Which importance score picks the best cubic operators

Example 1: cyanogen with its C2–C3–N4 angle at 155°, in the valence orbitals of 6-31G

Cyanogen (C₂N₂, SMILES N#CC#N, with its heavy atoms numbered from the left), with its C2–C3–N4 angle set to 155°. Its nuclei are fixed at these points, in Å:
N1 −0.868 −1.589 0
C2 −0.393 −0.547 0
C3 0.179 0.707 0
N4 1.051 1.452 0
We keep 18 electrons in 16 localized RHF/6-31G valence orbitals, freeze 8 core electrons and leave out everything beyond the span of the intrinsic atomic orbitals (built on a minimal ANO-RCC basis). Filled in Hartree–Fock: 1 = sp(N1), 2 = σ(N1–C2), 3 = πz(N1–C2), 4 = π(N1–C2), 5 = σ(C2–C3), 6 = σ(C3–N4), 7 = π(C3–N4), 8 = πz(C3–N4), 9 = sp(N4). Empty: 10 = σ*(N1–C2), 11 = πz*(N1–C2), 12 = π*(N1–C2), 13 = σ*(C2–C3), 14 = σ*(C3–N4), 15 = π*(C3–N4), 16 = πz*(C3–N4).

H is the Hamiltonian in these orbitals, defined by its integrals rounded to doubles, and E₀ is its lowest singlet energy, in this finite basis and not the continuum. Energies are in millihartree, measured from the Hartree–Fock energy, rounded to −184.49110 hartree. Hartree–Fock means the solution that our iterations reach, which need not be the lowest. Bounds are proved, rounding errors included, and other numbers are only computed. The bounds are rounded outwards, and the windows between them come from the printed numbers. A solve can stop short of its optimum, usually by under 0.1 millihartree, so two solves of the same program can differ slightly.

A lower bound L comes from a semidefinite program that writes H − L as a sum of squares, plus terms that vanish at this electron number and spin. The P, Q and G conditions supply the squares O†O in which O is a sum of terms a_p a_q (P), of terms a†_p a†_q (Q), or of terms a†_p a_q and a constant (G). The T2′ condition supplies (C + u)†(C + u) + (C + v)(C + v)†, whose three-body parts cancel. Here C is a sum of cubic terms a†_p a_q a_r, and u and v are sums of single annihilators. We use the doublet part of T2′, in which C has spin ½ and is a sum of terms E_pq a_r, where E_pq = a†_p↑ a_q↑ + a†_p↓ a_q↓. The dual program minimizes the energy over one- and two-electron density matrices that give the vanishing terms a zero mean and no allowed square a negative one. No real state need have these relaxed density matrices. A square's mean is a quadratic form in its coefficients, so each condition says that this form's matrix has no negative eigenvalue. To write it, we normal-order the terms with respect to Hartree–Fock, and count distinct products of spin-orbital operators as orthonormal.

An upper bound comes from a trial state, for which we try two or more choices of orbitals and starting point, suggested by a rough solve with T2′, and keep the most promising. Apart from the bound, we compute the state's second-order perturbation correction, from a random sample of its terms if there are too many to sum.

A selected-CI trial state of about 2 million determinants in localized orbitals gives E₀ ≤ −295.3, and second-order perturbation theory would lower its energy by 0.02. P, Q and G give E₀ ≥ −360.1, so the window between the bounds is 64.8 wide.

The whole T2′ matrix has rows for 16³ = 4096 index triples pqr. It gives E₀ ≥ −299.1, a window of 3.8. We now start from no triples, and add them in batches. In each round every score below proposes the remaining triples that it ranks highest, we solve with each proposal, and we keep the one that gains most. The batches' sizes are drawn at random, first as 2% to 4% of all triples and then as 45% to 90% of those that we have, and rounded to one figure. We stop once we have 97% of the whole matrix's gain, or when the next batch, before rounding, would take us past 70% of its triples. The triples pqr and prq go together, with the larger of their scores. We work out the scores with energies in hartree, and add 10⁻⁷ d_p d_q d_r to break ties. Here d_p is how far the trial state's occupation of p lies from Hartree–Fock's, and Γ_ps,qr = Σ_στ ⟨a†_pσ a†_sτ a_rτ a_qσ⟩ is the two-electron density matrix.
- product: d_p d_q d_r.
- occupied indices: how many of p, q and r are occupied in Hartree–Fock.
- integrals: the sum of (pq|sr)² over s ≠ r.
- discrepancy: the sum over s of the squared difference between the present relaxed Γ_ps,qr and the trial state's.
- eigenvectors: the squared coefficient of the triple in the ten lowest eigenvectors of the whole T2′ matrix at the present relaxed density matrices, each weighted by the size of its eigenvalue, and averaged over pqr and prq.
- weighted eigenvectors: the triple's diagonal element in the whole T2′ matrix at the present relaxed density matrices, times its squared coefficient in the ten lowest eigenvectors, each weighted by the size of its eigenvalue, and averaged over pqr and prq.
- random: a random number.

In order of the orbitals, d = 0.012, 0.016, 0.071, 0.071, 0.022, 0.016, 0.077, 0.073, 0.012, 0.019, 0.076, 0.075, 0.022, 0.019, 0.082, 0.076.

Before trying a change, we find the lowest and the fifth-lowest eigenvalue of the enlarged T2′ matrix at the present relaxed density matrices, in thousandths. A negative eigenvalue is a violation, and any above −0.05 is shown as 0. For each proposal we also give its two highest triples, and its commonest patterns. A pattern such as e†ff says that p is an empty valence orbital and q and r are filled.

Round 1, with a batch of at most 100 triples.
score | highest triples | patterns | lowest eigenvalue | fifth
product | (15,15,15) (7,15,15) | e†ee 37%, e†fe 26%, f†fe 14% | −3.1 | −0.5
occupied indices | (7,7,7) (7,8,7) | f†ff 100% | −0.3 | 0
integrals | (9,15,9) (9,9,8) | f†fe 34%, e†fe 24%, f†ee 15% | −1.5 | 0
discrepancy | (12,8,7) (11,8,7) | f†fe 42%, f†ff 32%, e†ff 18% | −1.6 | 0
eigenvectors | (7,15,15) (15,7,7) | e†fe 32%, f†ff 20%, f†fe 18% | −6.1 | −1.3
weighted eigenvectors | (7,15,15) (15,7,7) | e†ff 53%, f†ee 37% | −5.1 | 0
random | (11,15,7) (6,12,2) | e†fe 22%, f†ee 21%, f†ff 16% | 0 | 0
Gains (here and below, from the unrounded bounds), largest first: weighted eigenvectors 0.45, eigenvectors 0.14, product 0.06, discrepancy 0.05, integrals 0.03, occupied indices 0.00, random 0.00.
The best proposal makes 100 triples and gives E₀ ≥ −359.6, a window of 64.3.

Round 2, with a batch of at most 70 triples.
score | highest triples | patterns | lowest eigenvalue | fifth
product | (15,15,15) (15,16,15) | e†ee 53%, e†fe 29% | −6.6 | −4.0
occupied indices | (7,7,7) (7,8,7) | f†ff 100% | −3.0 | −1.2
integrals | (9,15,9) (9,9,8) | f†fe 46%, e†fe 26%, f†ff 11% | −4.9 | −3.1
discrepancy | (8,8,7) (4,4,3) | f†ff 40%, f†fe 37%, e†ff 23% | −7.5 | −0.9
eigenvectors | (11,12,8) (15,16,4) | e†fe 29%, f†fe 26%, f†ff 23% | −7.6 | −5.0
weighted eigenvectors | (3,16,12) (8,15,11) | f†ee 53%, e†ff 41% | −6.8 | −2.2
random | (6,10,1) (4,10,2) | f†fe 35%, f†ee 17%, e†ff 17% | −1.6 | 0
Gains, largest first: integrals 2.0, weighted eigenvectors 1.9, discrepancy 1.0, eigenvectors 0.90, product 0.75, occupied indices 0.22, random 0.11.
The best proposal makes 170 triples and gives E₀ ≥ −357.6, a window of 62.3.

Round 3, with a batch of at most 90 triples.
score | highest triples | patterns | lowest eigenvalue | fifth
product | (15,15,15) (15,16,15) | e†ee 41%, e†fe 27%, f†fe 18% | −8.5 | −4.8
occupied indices | (7,7,7) (7,8,7) | f†ff 100% | −4.9 | −2.8
integrals | (5,5,3) (4,12,2) | f†fe 31%, e†fe 27%, f†ff 16% | −5.3 | −2.9
discrepancy | (16,7,3) (12,7,3) | f†fe 36%, f†ff 33%, e†ff 22% | −6.9 | −4.2
eigenvectors | (16,16,16) (15,15,15) | e†ee 34%, f†ff 28%, e†fe 27% | −8.9 | −6.8
weighted eigenvectors | (8,15,11) (7,16,12) | f†ee 37%, e†ff 37%, e†ee 20% | −9.0 | −6.5
random | (9,5,2) (12,9,1) | f†ff 26%, f†fe 25%, e†fe 18% | −2.0 | −0.5
Gains, largest first: weighted eigenvectors 6.1, integrals 4.5, discrepancy 2.2, eigenvectors 2.0, product 1.7, occupied indices 0.87, random 0.53.
The best proposal makes 260 triples and gives E₀ ≥ −351.5, a window of 56.2.

Round 4, with a batch of at most 200 triples.
score | highest triples | patterns | lowest eigenvalue | fifth
product | (15,16,15) (16,15,15) | e†fe 36%, f†fe 23%, e†ee 23% | −10.9 | −6.5
occupied indices | (7,7,7) (7,8,7) | f†ff 100% | −6.3 | −3.4
integrals | (5,5,3) (4,12,2) | f†ff 31%, f†fe 29%, e†fe 22% | −10.3 | −5.7
discrepancy | (4,4,3) (8,8,7) | f†fe 39%, f†ff 36%, e†ff 20% | −8.6 | −6.5
eigenvectors | (5,8,5) (5,5,3) | e†fe 28%, e†ee 27%, f†ff 26% | −12.2 | −8.9
weighted eigenvectors | (14,8,8) (4,16,12) | e†ff 32%, f†ee 24%, f†ff 18% | −12.7 | −9.8
random | (14,16,4) (13,15,6) | f†fe 28%, f†ff 22%, e†fe 20% | −4.1 | −1.9
Gains, largest first: integrals 13.7, weighted eigenvectors 13.1, discrepancy 6.7, eigenvectors 6.5, product 3.5, random 3.1, occupied indices 3.0.
The best proposal makes 459 triples and gives E₀ ≥ −337.8, a window of 42.5.

Round 5, with a batch of at most 300 triples.
score | highest triples | patterns | lowest eigenvalue | fifth
product | (15,16,15) (16,15,15) | e†fe 37%, f†fe 25%, e†ee 15% | −13.3 | −10.8
occupied indices | (7,7,7) (7,8,7) | f†ff 100% | −8.5 | −3.8
integrals | (14,14,4) (14,14,3) | f†fe 31%, f†ff 25%, e†fe 25% | −10.2 | −7.9
discrepancy | (2,16,11) (6,16,11) | f†fe 31%, e†ff 30%, f†ff 21% | −8.9 | −7.4
eigenvectors | (4,7,4) (7,7,4) | f†fe 33%, e†fe 33%, e†ee 18% | −15.2 | −12.2
weighted eigenvectors | (4,7,4) (7,7,4) | e†ff 23%, e†fe 23%, f†fe 18% | −16.3 | −12.5
random | (16,6,3) (5,7,4) | f†fe 41%, e†fe 20%, f†ff 17% | −4.7 | −2.5
Gains, largest first: integrals 12.6, weighted eigenvectors 12.1, discrepancy 10.6, eigenvectors 6.6, product 5.4, random 4.4, occupied indices 2.9.
The best proposal makes 758 triples and gives E₀ ≥ −325.2, a window of 29.9.

Round 6, with a batch of at most 400 triples.
score | highest triples | patterns | lowest eigenvalue | fifth
product | (16,15,15) (11,15,15) | e†fe 32%, f†fe 24%, e†ee 16% | −9.6 | −6.9
occupied indices | (7,8,7) (8,7,7) | f†ff 100% | −3.5 | −2.6
integrals | (2,14,2) (3,4,3) | e†fe 31%, f†fe 25%, f†ff 14% | −5.6 | −4.2
discrepancy | (5,16,11) (2,16,11) | e†ff 41%, f†ee 32%, f†fe 15% | −6.9 | −5.5
eigenvectors | (15,16,8) (3,8,4) | e†fe 34%, f†fe 31%, f†ff 19% | −9.2 | −7.3
weighted eigenvectors | (8,7,3) (3,8,4) | e†ff 30%, f†ee 26%, f†fe 16% | −11.3 | −8.4
random | (2,5,1) (12,15,6) | f†fe 26%, e†fe 26%, f†ff 20% | −4.0 | −1.9
Gains, largest first: weighted eigenvectors 12.3, discrepancy 12.3, integrals 12.2, eigenvectors 6.6, product 5.7, random 4.3, occupied indices 2.3.
The best proposal makes 1158 triples and gives E₀ ≥ −312.9, a window of 17.6.

Round 7, with a batch of at most 900 triples.
score | highest triples | patterns | lowest eigenvalue | fifth
product | (11,15,15) (15,11,7) | e†fe 32%, f†fe 25%, e†ee 14% | −4.7 | −2.4
occupied indices | (7,8,7) (8,7,7) | f†ff 62%, f†fe 28%, e†ff 10% | −3.3 | −1.6
integrals | (2,14,2) (3,4,3) | e†fe 31%, f†fe 29%, f†ff 16% | −6.1 | −3.9
discrepancy | (1,15,12) (1,16,11) | e†ff 29%, e†fe 24%, f†ee 20% | −5.7 | −3.4
eigenvectors | (8,13,5) (11,13,5) | f†fe 36%, e†fe 28%, f†ff 21% | −6.0 | −4.0
weighted eigenvectors | (6,15,15) (2,11,11) | e†fe 25%, f†fe 24%, e†ff 16% | −7.0 | −4.4
random | (16,10,6) (4,9,3) | f†fe 28%, e†fe 25%, f†ff 19% | −2.9 | −2.1
Gains, largest first: weighted eigenvectors 11.8, integrals 11.5, discrepancy 10.9, eigenvectors 7.0, product 5.2, random 5.2, occupied indices 3.7.
The best proposal makes 2057 triples and gives E₀ ≥ −301.1, a window of 5.8.

So 50% of the triples gain 59.0 of the possible 61.0, or 97%.

Example 2: bromoethane with its C2–Br bond stretched to 3.30 Å, in the valence orbitals of 6-31G

The definitions and methods carry over from above, with every symbol now referring to this example.

Bromoethane (C₂H₅Br, SMILES CCBr, with its heavy atoms numbered from the left), with its C2–Br bond stretched from 1.96 to 3.30 Å. Its nuclei are fixed at these points, in Å:
C1 −0.054 2.897 0
C2 1.038 1.85 0
Br −0.236 −1.194 0
H4 −0.682 2.799 0.883
H5 −0.682 2.799 −0.883
H6 0.395 3.888 0
H7 1.661 1.913 0.891
H8 1.661 1.913 −0.891
We keep 20 electrons in 17 localized RHF/6-31G valence orbitals, freeze 32 core electrons and leave out everything beyond the span of the intrinsic atomic orbitals (built on a minimal ANO-RCC basis). Filled in Hartree–Fock: 1 = σ(C1–C2), 2 = σ(C1–H4), 3 = σ(C1–H5), 4 = σ(C1–H6), 5 = σ(C2–Br), 6 = σ(C2–H7), 7 = σ(C2–H8), 8 = s(Br), 9 = p(Br), 10 = pz(Br). Empty: 11 = σ*(C1–C2), 12 = σ*(C1–H4), 13 = σ*(C1–H5), 14 = σ*(C1–H6), 15 = σ*(C2–Br), 16 = σ*(C2–H7), 17 = σ*(C2–H8).

Energies are in millihartree, measured from the Hartree–Fock energy, rounded to −2650.54562 hartree.

A selected-CI trial state of about 500,000 determinants in localized orbitals gives E₀ ≤ −174.7, and second-order perturbation theory would lower its energy by 0.05. P, Q and G give E₀ ≥ −228.1, so the window between the bounds is 53.4 wide.

The whole T2′ matrix has rows for 17³ = 4913 index triples pqr. It gives E₀ ≥ −176.1, a window of 1.4. We now start from no triples, and add them in batches.
- median change: the median of d_p, d_q and d_r.
- occupied annihilators: how many of q and r are occupied in Hartree–Fock.
- exchange: the exchange integral (pq|qp) times d_r.

In order of the orbitals, d = 0.029, 0.024, 0.024, 0.024, 0.316, 0.026, 0.026, 0.003, 0.000, 0.000, 0.035, 0.024, 0.024, 0.027, 0.307, 0.028, 0.028.

Round 1, with a batch of at most 100 triples.
score | highest triples | patterns | lowest eigenvalue | fifth
median change | (5,5,5) (5,15,5) | f†ff 28%, f†fe 22%, e†fe 20% | −4.6 | 0
product | (5,5,5) (5,15,5) | f†fe 26%, e†fe 24%, f†ff 13% | −5.7 | −1.8
occupied indices | (5,5,5) (1,5,5) | f†ff 100% | 0 | 0
occupied annihilators | (5,5,5) (15,5,5) | e†ff 56%, f†ff 44% | 0 | 0
exchange | (7,7,5) (6,6,5) | f†fe 30%, e†fe 22%, f†ff 19% | −6.9 | −1.8
discrepancy | (15,4,2) (15,4,3) | e†ff 40%, f†ee 34%, f†fe 16% | −1.0 | 0
eigenvectors | (15,5,5) (5,15,15) | f†ff 37%, e†ee 22%, f†fe 16% | −6.2 | −2.2
Gains (here and below, from the unrounded bounds), largest first: eigenvectors 2.1, exchange 0.68, product 0.19, median change 0.08, discrepancy 0.02, occupied indices 0.00, occupied annihilators 0.00.
The best proposal makes 99 triples and gives E₀ ≥ −226.1, a window of 51.4.

Round 2, with a batch of at most 80 triples.
score | highest triples | patterns | lowest eigenvalue | fifth
median change | (5,5,5) (5,11,5) | f†ff 32%, f†fe 20%, e†fe 15% | −7.9 | −3.1
product | (5,5,5) (5,11,5) | f†fe 22%, e†fe 20%, e†ff 15% | −10.4 | −3.6
occupied indices | (5,5,5) (1,5,5) | f†ff 100% | −3.7 | −1.2
occupied annihilators | (5,5,5) (11,5,5) | e†ff 59%, f†ff 41% | −3.7 | −1.3
exchange | (7,15,7) (6,15,6) | f†fe 33%, e†fe 23%, f†ff 16% | −11.3 | −2.5
discrepancy | (15,4,2) (15,4,3) | e†ff 32%, f†fe 30%, f†ff 20% | −6.7 | −1.9
eigenvectors | (7,7,7) (6,6,6) | e†fe 30%, e†ee 29%, f†ff 21% | −9.6 | −4.8
Gains, largest first: eigenvectors 4.7, product 2.5, median change 2.0, exchange 1.7, discrepancy 1.6, occupied annihilators 0.84, occupied indices 0.68.
The best proposal makes 179 triples and gives E₀ ≥ −221.4, a window of 46.7.

Round 3, with a batch of at most 100 triples.
score | highest triples | patterns | lowest eigenvalue | fifth
median change | (11,5,5) (1,5,5) | f†fe 22%, f†ff 19%, f†ee 18% | −8.9 | −2.1
product | (11,5,5) (5,15,11) | f†fe 26%, f†ee 19%, e†ff 18% | −9.1 | −2.6
occupied indices | (1,5,5) (7,5,5) | f†ff 100% | −4.4 | −1.6
occupied annihilators | (11,5,5) (1,5,5) | e†ff 60%, f†ff 40% | −6.3 | −2.0
exchange | (7,15,7) (6,15,6) | f†fe 32%, f†ff 18%, e†fe 18% | −6.6 | −2.4
discrepancy | (15,4,3) (15,4,2) | e†ff 40%, f†fe 28%, f†ee 20% | −4.2 | −2.4
eigenvectors | (14,15,14) (13,16,13) | e†ee 27%, f†fe 24%, e†fe 22% | −6.1 | −4.3
Gains, largest first: discrepancy 3.1, occupied annihilators 2.9, eigenvectors 2.9, exchange 2.8, product 2.5, median change 2.4, occupied indices 1.2.
The best proposal makes 279 triples and gives E₀ ≥ −218.3, a window of 43.6.

Round 4, with a batch of at most 100 triples.
score | highest triples | patterns | lowest eigenvalue | fifth
median change | (11,5,5) (1,5,5) | f†fe 22%, f†ff 19%, f†ee 18% | −9.7 | −2.3
product | (11,5,5) (5,15,11) | f†fe 26%, f†ee 19%, e†ff 18% | −9.8 | −2.8
occupied indices | (1,5,5) (7,5,5) | f†ff 100% | −5.1 | −1.3
occupied annihilators | (11,5,5) (1,5,5) | e†ff 60%, f†ff 40% | −6.3 | −2.0
exchange | (3,5,3) (2,5,2) | f†fe 30%, f†ff 20%, e†fe 18% | −6.7 | −2.5
discrepancy | (14,6,5) (11,3,2) | e†ff 54%, f†ee 44% | −7.7 | −3.5
eigenvectors | (14,15,14) (13,16,13) | e†ee 31%, f†fe 24%, e†fe 20% | −9.5 | −3.6
Gains, largest first: discrepancy 5.6, eigenvectors 4.4, occupied annihilators 3.4, exchange 3.1, product 3.0, median change 2.8, occupied indices 1.6.
The best proposal makes 378 triples and gives E₀ ≥ −212.6, a window of 37.9.

Round 5, with a batch of at most 300 triples.
score | highest triples | patterns | lowest eigenvalue | fifth
median change | (11,5,5) (1,5,5) | e†fe 28%, f†fe 22%, e†ee 16% | −8.6 | −4.8
product | (11,5,5) (5,15,11) | e†fe 27%, f†fe 20%, e†ee 18% | −9.4 | −5.5
occupied indices | (1,5,5) (7,5,5) | f†ff 100% | −5.8 | −3.8
occupied annihilators | (11,5,5) (1,5,5) | f†ff 54%, e†ff 46% | −6.9 | −3.6
exchange | (3,5,3) (2,5,2) | f†fe 37%, e†fe 27%, f†ff 18% | −7.9 | −5.9
discrepancy | (12,3,1) (13,2,1) | f†ee 37%, e†ff 33%, f†ff 20% | −8.1 | −5.8
eigenvectors | (12,12,2) (2,2,2) | e†fe 35%, f†fe 29%, e†ee 20% | −11.1 | −6.8
Gains, largest first: discrepancy 11.8, eigenvectors 7.6, occupied annihilators 7.3, exchange 7.1, product 5.7, median change 5.4, occupied indices 3.3.
The best proposal makes 677 triples and gives E₀ ≥ −200.8, a window of 26.1.

Round 6, with a batch of at most 500 triples.
score | highest triples | patterns | lowest eigenvalue | fifth
median change | (11,5,5) (1,5,5) | f†fe 32%, e†fe 26%, f†ff 14% | −7.1 | −5.1
product | (11,5,5) (11,15,5) | e†fe 29%, f†fe 28%, e†ee 18% | −8.3 | −6.2
occupied indices | (1,5,5) (7,5,5) | f†ff 100% | −5.3 | −2.8
occupied annihilators | (11,5,5) (1,5,5) | f†ff 62%, e†ff 38% | −6.5 | −5.1
exchange | (16,16,5) (17,17,5) | f†fe 34%, e†fe 32%, e†ee 17% | −8.4 | −6.9
discrepancy | (5,10,5) (5,8,5) | f†fe 25%, e†ff 21%, e†fe 20% | −9.8 | −7.2
eigenvectors | (12,12,2) (13,13,3) | e†fe 36%, f†fe 30%, e†ee 18% | −9.3 | −7.8
Gains, largest first: discrepancy 15.9, occupied annihilators 11.9, eigenvectors 8.8, exchange 8.7, median change 6.2, product 5.6, occupied indices 2.8.
The best proposal makes 1176 triples and gives E₀ ≥ −184.9, a window of 10.2.

Round 7, with a batch of at most 800 triples.
score | highest triples | patterns | lowest eigenvalue | fifth
median change | (11,5,5) (1,5,5) | e†fe 32%, f†fe 28%, e†ee 17% | −6.4 | −3.8
product | (11,5,5) (11,15,5) | e†fe 29%, f†fe 28%, e†ee 17% | −6.9 | −4.2
occupied indices | (1,5,5) (7,5,5) | f†ff 100% | −2.2 | −0.9
occupied annihilators | (11,5,5) (1,5,5) | f†ff 67%, e†ff 33% | −2.3 | −1.1
exchange | (16,16,5) (17,17,5) | f†fe 35%, e†fe 30%, f†ff 19% | −6.3 | −3.6
discrepancy | (16,4,1) (17,4,1) | e†fe 27%, f†fe 24%, e†ff 17% | −6.6 | −3.9
eigenvectors | (11,15,15) (1,15,5) | e†fe 37%, f†fe 33%, e†ee 15% | −6.9 | −4.7
Gains, largest first: eigenvectors 6.9, discrepancy 5.8, exchange 5.5, median change 4.5, product 4.4, occupied annihilators 2.2, occupied indices 1.7.
The best proposal makes 1976 triples and gives E₀ ≥ −178.0, a window of 3.3.

Round 8, with a batch of at most 1000 triples.
score | highest triples | patterns | lowest eigenvalue | fifth
median change | (5,14,5) (14,5,5) | e†fe 30%, f†fe 27%, f†ee 14% | −1.0 | −0.7
product | (5,14,5) (14,5,5) | f†fe 30%, e†fe 28%, e†ee 14% | −1.5 | −0.9
occupied indices | (4,5,5) (2,5,5) | f†ff 71%, f†fe 23% | −0.8 | −0.5
occupied annihilators | (14,5,5) (4,5,5) | f†ff 63%, e†ff 37% | −0.8 | −0.3
exchange | (3,13,5) (2,12,5) | f†fe 38%, e†fe 21%, f†ff 21% | −1.0 | −0.7
discrepancy | (12,5,4) (11,5,4) | e†ff 27%, f†ff 22%, f†fe 18% | −1.5 | −0.8
eigenvectors | (13,15,15) (12,15,15) | f†fe 45%, e†fe 22%, f†ff 20% | −1.5 | −0.8
Gains, largest first: product 1.7, discrepancy 1.6, exchange 1.5, median change 1.4, eigenvectors 1.2, occupied indices 1.1, occupied annihilators 1.0.
The best proposal makes 2975 triples and gives E₀ ≥ −176.3, a window of 1.6.

So 61% of the triples gain 51.8 of the possible 52.0, or 100%.